A donor in an oblate valley and a magnetic field

The masses along x, y and z are 1, 1 and 0.5. In effective atomic units H = ½(p_x + A_x)² + ½(p_y + A_y)² + p_z² − 1/r, with A = ½(−y, x, 0) for a field B = 1. Enclose E, the lowest level with L_z = m = −2 and odd parity under z → −z, in the 3D continuum.

Bounds are rounded outwards (lower ones down, upper ones up). Gaps and percentages come from the printed numbers.

Without the attraction the spectrum starts at E₀ = 0.5, the lowest Landau level.

Lowering every inverse mass to 1 and dropping the harmonic term leaves a Coulomb level with n = 4, so E ≥ −1/(2·1·4²) − 1 ≥ −1.0313. The kinetic energy contains ½(p_x² + p_y² + p_z²) and ½p_z². Each can take part of the charge, as a Coulomb problem in 3 and 1 dimensions with n ≥ 4 and 1. Shares in the ratio 16 : 1 give E ≥ −1/34 − 1 ≥ −1.0295. From above, the trial function r³ e^(−λr) with nℓ = 4f has ⟨H⟩ = (2/3)λ² − 0.25λ − 1 + 1.875/λ², and λ = 1.3 gives E ≤ 0.9112.

To prove E ≥ ε, show that H − ε has no negative eigenvalue. For a share t of the kinetic energy, write H − ε = [t(p² + λ²)/2 − 1/r] + W. The bracket is diagonal in the Sturmians, which are Coulomb functions with the common exponent λ and ⟨1/r⟩ = 1. Its entries are tλn − 1, with n = radial nodes + ℓ + 1, so only the first few are negative. W is a sum of squares ‖Xψ‖². Projecting each Xψ on a few Sturmians can only lower it, and leaves a finite matrix (Bazley–Fox).

Take t = 1, λ = 0.13 and ε = −1.0085, so that W = 0.125(x² + y²) + 0.5p_z² + 0.00005. Drop the last term, which is positive. Let c₁ to c₈ be ψ's coefficients on (nℓ) = 4f, 5f, 6f, 6h, 7f, 7h, 8f, 8h. The bracket is nonnegative on all others, and on these it gives
  −0.48c₁² − 0.35c₂² − 0.22c₃² − 0.22c₄² − 0.09c₅² − 0.09c₆² + 0.04c₇² + 0.04c₈².
Projected on n ≤ 6, the term in x² + y² adds
  3414(c₁ − (3√2/4)c₂ + (1/2)c₃ − (√5/5)c₄ − (√30/60)c₅ + (√15/30)c₆)²
  + 4694(c₂ − √2 c₃ + (4√10/55)c₄ + (√15/5)c₅ − (√30/11)c₆ − 0.1557c₇ + 0.1693c₈)²
  + 2438(c₃ − 1.351c₅ + (2√330/75)c₇)²
  + 2793(c₄ − (41√3/90)c₆ + (√78/45)c₈)²
  + 751.0(c₅ − (2√11/11)c₇)²
  + 1923(c₆ − (√26/13)c₈)².
The term in p_z² adds
  0.08577(c₁ + 0.3201c₂ − (12/127)c₃ − (42√5/127)c₄ − (√30/127)c₅ − (7√15/127)c₆)²
  + 0.08829(c₂ + (11√2/69)c₃ + 0.01833c₄ − (4√15/115)c₅ − 0.6668c₆)²
  + 0.05181(c₃ + (2√5/55)c₄ + (√30/10)c₅ + (4√15/55)c₆)²
  + 0.03545(c₄ + (√3/6)c₆)²
  + 0.03250(c₅)²
  + 0.03250(c₆)².
The sum has the diagonal 3414, 8534, 12679, 3724, 8046, 4883, 959, 538. Eliminating c₈ down to c₁ gives the pivots 538, 931, 228, 762, 3.06, 395, 180, 3.23. With no negative pivots, E ≥ −1.0085.

Now every square is projected on n ≤ N + 1 and ℓ ≤ max ℓ + 1. The upper bound is Rayleigh–Ritz's on n ≤ N, with its own λ, and both are checked in interval arithmetic.
N | max ℓ | functions | λ | t | lower | upper | gap/binding | seconds, given λ
4 | 3 | 1 | 1.7 | 0.084 | 0.25 | 0.92 | 5.2 | 0.03
5 | 4 | 2 | 1.7 | 0.074 | 0.282 | 0.84 | 4.3 | 0.03
6 | 5 | 4 | 1.7 | 0.065 | 0.308 | 0.59 | 2.2 | 0.03
8 | 7 | 9 | 1.5 | 0.059 | 0.345 | 0.48 | 1.0 | 0.03
10 | 9 | 16 | 1.5 | 0.054 | 0.355 | 0.434 | 0.61 | 0.03
13 | 12 | 30 | 1.5 | 0.052 | 0.3627 | 0.403 | 0.31 | 0.03
17 | 16 | 56 | 1.5 | 0.05 | 0.3680 | 0.383 | 0.12 | 0.04
23 | 20 | 108 | 2 | 0.037 | 0.36998 | 0.3751 | 0.040 | 0.05
31 | 24 | 198 | 2.5 | 0.027 | 0.37058 | 0.3725 | 0.015 | 0.08
43 | 30 | 378 | 3 | 0.021 | 0.370784 | 0.37120 | 0.0032 | 0.2
58 | 38 | 684 | 3 | 0.021 | 0.370819 | 0.370876 | 4.4e-4 | 0.8
The binding energy obeys 0.129124 ≤ E₀ − E ≤ 0.129181, and relative gaps use its lower end. The earlier lower bounds fall short of the best upper one by 1090% (heaviest mass), 1080% (split charge) and 1070% (the worked projection).

At N = 31 and ε = 0.37058, W = 0.4865|p_x − ip_y − ½i(x − iy)|² + 0.003375(x² + y²) + 0.9865p_z² + 0.004545. Without the term in |p_x − ip_y − ½i(x − iy)|², the bound is 0.357; without x² + y², the bound is 0.350; without p_z², the bound is 0.09.

Keeping only the lowest angular momenta, at N = 31 and the same λ, with t searched afresh:
max ℓ | its weight in ψ at N = 58 (uncertified) | lower | upper
3 | 0.3080 | 0.26 | 0.81
5 | 0.2742 | 0.314 | 0.56
7 | 0.1812 | 0.345 | 0.468
9 | 0.1071 | 0.360 | 0.425
11 | 0.0600 | 0.3641 | 0.403

The best Ritz function's moments (uncertified), with the first trial's in brackets, are ⟨1/r⟩ ≈ 0.200 (0.325), ⟨x² + y²⟩ ≈ 5.88 (8.88), ⟨z²⟩ ≈ 35.6 (4.44), ⟨p_x² + p_y²⟩ ≈ 1.53 (1.13) and ⟨p_z²⟩ ≈ 0.0699 (0.563).

Other levels, bounded the same way:
sector | level | lower | upper | level − E ≥ | ≤
m = 0, even in z | 1 | −0.19012 | −0.19006 | −0.56100 | −0.56087
m = 0, odd in z | 1 | 0.33131 | 0.33133 | −0.03957 | −0.03948
m = −1, even in z | 1 | 0.09655 | 0.09656 | −0.27433 | −0.27425

Varying B:
B | E₀ | binding at least | at most
0.3 | 0.15 | 0.09534 | 0.09536
0.7 | 0.35 | 0.11864 | 0.11877
1 | 0.5 | 0.12912 | 0.12919
1.4 | 0.7 | 0.1380 | 0.1393